An organic radical with 7 nuclei, in a field

An electron spin 1/2 has H = 20 Sᶻ + Σ A S·I (model values, MHz) with 1 × ³¹P (I = 1/2, A = 6), 4 × ¹⁹F (I = 1/2, A = 5) and 2 × ²H (I = 1, A = −3). Bound the lowest energy E at M = Sᶻ + Σ Iᶻ = −3, 0 and 1.

Bounds are rounded outwards (lower ones down, upper ones up), and the pieces' minima and the coefficients in Hψ/ψ are rounded down. Gains and percentages come from the printed bounds.

A star of bonds has no sign problem, so by Perron–Frobenius each group's total spin K is maximal in the lowest state, K = (1/2, 2, 2). Give each a piece A S·K + βSᶻ − μm, with m = Sᶻ + Kᶻ. These sum to H − μM if Σβ = 20 + 2μ, and then E ≥ μM + the sum of their minima. Their lower Breit–Rabi levels are −A/4 − μm − ½√(A²(K+½)² + 2Aβm + β²), or AK/2 ± β/2 − μm in the stretched states m = ±(K+½). With μ = 0, β = (10, 10, 0) gives E ≥ −7.331 − 11.328 − 3.000 = −21.659 at every M.

Barta's bound is E ≥ min Hψ/ψ for any ψ > 0, with the off-diagonal elements made negative. View a group as 2K qubits with n up, and take ψ = Π zⁿ. To the diagonal energy, flip-flops add −Σ|A|z(2K − n)/2 with the electron up, and −Σ|A|n/(2z) with it down.

M = −3. The basis state Sᶻ = −1/2, Kᶻ = (1/2, −1, −2) gives E ≤ −(20 + 6×1/2 − 5×1 + 3×2)/2 = −12. With μ = −2.6 the minima are:
  A = 6, β = 5.1, at m = 0: −1.5 − ½√(6² + 5.1²) ≥ −5.438
  A = 5, β = 16.1, at m = −3/2: −1.25 − 3.9 − ½√(12.5² − 241.5 + 16.1²) ≥ −11.745
  A = −3, β = −6.4, at m = −5/2 (stretched): −3 + 3.2 − 6.5 ≥ −6.300
So E ≥ −5.438 − 11.745 − 6.300 + 7.8 = −15.683. With z = (2.1, 1.29, 0.253), Hψ/ψ is at least:
  electron up, Σn = 1: −14.218 + 9.3n₁ + 5.725n₂ − 1.121n₃, least at (0, 0, 1): −15.339
  electron down, Σn = 2: −6.5 − 4.429n₁ − 4.438n₂ − 4.429n₃, least at (0, 2, 0): −15.376
So E ≥ −15.376 by Barta. Diagonalizing 8 states certifies [−14.28096, −14.28095], with ⟨Kᶻ⟩ ≈ (0.04, −0.69, −1.96).

M = 0. The basis state Sᶻ = −1/2, Kᶻ = (1/2, 2, −2) gives E ≤ −(20 + 6×1/2 + 5×2 + 3×2)/2 = −19.5. With μ = −1 the minima are:
  A = 6, β = 10.9, at m = 0: −1.5 − ½√(6² + 10.9²) ≥ −7.722
  A = 5, β = 10.5, at m = 3/2: −1.25 + 1.5 − ½√(12.5² + 157.5 + 10.5²) ≥ −10.046
  A = −3, β = −3.4, at m = −5/2 (stretched): −3 + 1.7 − 2.5 ≥ −3.800
So E ≥ −7.722 − 10.046 − 3.800 = −21.568. With z = (2, 2, 1), Hψ/ψ is at least:
  electron up, Σn = 4: −25.5 + 9n₁ + 7.5n₂, least at (0, 0, 4): −25.5
  electron down, Σn = 5: −6.5 − 4.5n₁ − 3.75n₂, least at (1, 4, 0): −26
So E ≥ −26 by Barta. Diagonalizing 18 states certifies [−20.48049, −20.48048], with ⟨Kᶻ⟩ ≈ (0.49, 1.96, −1.98).

M = 1. The basis state Sᶻ = −1/2, Kᶻ = (1/2, 2, −1) gives E ≤ −(20 + 6×1/2 + 5×2 + 3×1)/2 = −18. With μ = 0.8 the minima are:
  A = 6, β = 8.6, at m = 0: −1.5 − ½√(6² + 8.6²) ≥ −6.744
  A = 5, β = 7, at m = 3/2: −1.25 − 1.2 − ½√(12.5² + 105 + 7²) ≥ −11.257
  A = −3, β = 6, at m = −1/2: 0.75 + 0.4 − ½√(7.5² + 18 + 6²) ≥ −4.100
So E ≥ −6.744 − 11.257 − 4.100 + 0.8 = −21.301. With z = (2.2, 2.6, 7), Hψ/ψ is at least:
  electron up, Σn = 5: −68.1 + 9.6n₁ + 9n₂ + 9n₃, least at (0, 4, 1): −23.1
  electron down, Σn = 6: −6.5 − 4.364n₁ − 3.462n₂ + 1.285n₃, least at (1, 4, 1): −23.427
So E ≥ −23.427 by Barta. Diagonalizing 16 states certifies [−19.3317, −19.3316], with ⟨Kᶻ⟩ ≈ (0.48, 1.94, −0.97).

Each bound's distance from the upper end of E's enclosure, relative to that end's gain below the basis state. The last two bounds optimize a log ψ that is quadratic in the n's:
M | gain | pieces | Barta | quadratic, lower | quadratic, upper
−3 | 2.28095 | 61% | 48% | −14.28096 (<0.01%) | −14.28095 (<0.01%)
0 | 0.98048 | 111% | 563% | −20.48086 (0.039%) | −20.48041 (<0.01%)
1 | 1.3316 | 148% | 308% | −19.70 (28%) | −19.3288 (0.21%)